The Hartree–Fock weight in SiAs, from energy moments

SiAs has a bond of 2.19 Å, with z pointing from Si to As. Ĥ is the Coulomb Hamiltonian of 9 electrons (38 more are frozen) in 8 orbitals: 9σ² 10σ² 11σ² 5π³ of Hartree–Fock (ROHF) in cc-pVTZ, and the 3 virtual combinations closest to the STO-3G space. Its rounded integrals define a finite-basis problem, not the continuum one. Energies are in mEh, with totals counted from E(ROHF) = −2523.130 Eh. The spin-averaged Fock levels are 9σ −775 (70% on As), 10σ −527 (61% on Si), 11σ −335 (52% on Si), 5π −308/−183, 6π 127/142 and 12σ 378 (57% on Si). Percentages are uncertified weights of orbitals on atoms and, below, of vectors in excitations i → a of the ROHF determinant (only the largest are listed).

ψ is the lowest of 588 ²B₂ states (in C₂v), with energy E₀. Bound w = |⟨Φ|ψ⟩|², for the ROHF determinant Φ, from its Lanczos coefficients a_k (diagonal) and b_k, which encode its energy moments, and a sharp floor under the second level. Bounds are rounded outwards. Widths are taken from the printed bounds; other table entries, intermediate steps and diagnostics use unrounded values.

As exceptions, (V/D)², the share of the variance and the share of the slack come from the printed numbers.

The second ²B₂ level (93% 5π → 6π), rounded down, is β = 108. A verified Cholesky factorization of Ĥ − β plus a rank-one term proves that only ψ lies below it (this step needs the whole matrix, and is not timed below). So w is Φ's whole weight below 108. These are the heaviest excitations in ψ, each with the norm V and mean energy D of its part of ĤΦ, and the first-order weight (V/D)² (all uncertified):
excitation | coupling V | energy D | (V/D)² | weight in ψ
5π² → 6π² | 103 | 609 | 0.029 | 0.024
11σ 5π → 6π 12σ | 118 | 846 | 0.019 | 0.013
10σ² → 6π² | 82 | 856 | 0.0092 | 0.0079
5π → 6π | 6 | 161 | 0.0014 | 0.0052
9σ 10σ → 5π 6π | 49 | 893 | 0.0030 | 0.0030

Their V² make up 63% of the variance, b₁² = 230.83². With a₁ = 0, Cantelli's inequality gives w ≥ 108²/(108² + 230.83²) ≈ 0.179. Next, a₂ = 1044.09, so the Ritz values are 522.045 ∓ √(522.045² + 230.83²) = −48.76 and 1092.85. As E₀ is below the first, averaging (Ĥ − 1092.85)² in Φ gives w ≤ (230.83² + 1092.85²)/1141.61² ≈ 0.958 (Gauss). For the other side, the pivots of the Lanczos matrix minus β start from d₁ = −108, with d₂ = 1044.09 − 108 + 230.83²/108 = 1429.4. Closing the chain with a* = β + b₂²/d₂ = 108 + 480.31²/1429.4 = 269.4 makes β an eigenvalue, with the levels −101.7, 108 and 1307.2 (Gauss–Radau) and the lowest eigenvector (1, −0.4405, 0.5702). No spectrum with these moments has less weight below β (Chebyshev–Markov–Stieltjes), so w ≥ 1/(1 + 0.4405² + 0.5702²) ≈ 0.658.

Repeating this for 10 steps (2 ms to find a_k and b_k), the lowest levels also enclose E₀ (Lehmann, Ritz). The last column uses the uncertified w = 0.92819:
k | a_k | b_k | d_k | a* | E₀ ≥ | E₀ ≤ | w ≥ | w ≤ | width/(1 − w)
1 | 0 | 231 | −108 | −385 | −493.4 | 0 | 0.179 | 1 | 11
2 | 1044 | 480 | 1429 | 269 | −101.7 | −48.7 | 0.658 | 0.958 | 4.2
3 | 1688 | 766 | 1419 | 522 | −66.2 | −55.1 | 0.853 | 0.943 | 1.3
4 | 1946 | 1033 | 1424 | 857 | −60.3 | −56.5 | 0.901 | 0.937 | 0.50
5 | 2118 | 1050 | 1261 | 982 | −58.7 | −57.2 | 0.917 | 0.934 | 0.24
6 | 2213 | 1055 | 1231 | 1013 | −58.12 | −57.50 | 0.9231 | 0.9311 | 0.11
7 | 2632 | 1541 | 1620 | 1574 | −57.93 | −57.61 | 0.9256 | 0.9301 | 0.063
8 | 2668 | 867 | 1094 | 794 | −57.83 | −57.70 | 0.9270 | 0.9291 | 0.029
9 | 1658 | 827 | 864 | 900 | −57.786 | −57.737 | 0.92766 | 0.92860 | 0.013
10 | 2023 | 980 | 1123 | 963 | −57.771 | −57.750 | 0.92795 | 0.92840 | 0.0063

At k = 3, 84% of the slack is in the lower bound, whose spectrum puts 0.10 at 108. The true second level has 0.0012, and the heaviest excited levels have 0.0076 at 208 (77% 5π → 6π), 0.0054 at 442 (51% 5π² → 6π²) and 0.0050 at 733 (35% 11σ 5π → 6π 12σ), uncertified. Lowering β to 25 or −25 would leave w ≥ 0.682 or 0.254. Knowing E₀ = −57.76 would give Eckart's w ≥ 108/165.76 ≈ 0.651, and Gordon's w ≤ 1/(1 + (57.76/230.83)²) ≈ 0.942, and then [0.891, 0.934] at k = 2, [0.919, 0.931] at k = 3 and [0.9248, 0.9294] at k = 4.

Varying Si–As, with new orbitals each time:
Si–As | b₁ | a₂ | b₂ | β | w ≥ (Cantelli) | w at k = 2 | w later | heaviest excitation
1.90 Å | 221 | 1169 | 505 | 172 | 0.377 | [0.799, 0.968] | [0.9474, 0.9500] at k = 6 | 1.7% 5π² → 6π²
2.19 Å | 231 | 1044 | 480 | 108 | 0.179 | [0.658, 0.958] | [0.9256, 0.9301] at k = 7 | 2.4% 5π² → 6π²
2.60 Å | 238 | 881 | 455 | 40 | 0.027 | [0.384, 0.941] | [0.8768, 0.8799] at k = 10 | 3.5% 5π² → 6π²
3.00 Å | 224 | 759 | 417 | −1 | none | [0.176, 0.931] | [0.7507, 0.7541] at k = 13 | 8.4% 5π → 6π
3.50 Å | 173 | 763 | 254 | −28 | none | [0.017, 0.956] | [0.3574, 0.3617] at k = 19 | 35% 11σ 5π → 6π 12σ

So w falls at each step from 1.90 Å to 3.50 Å.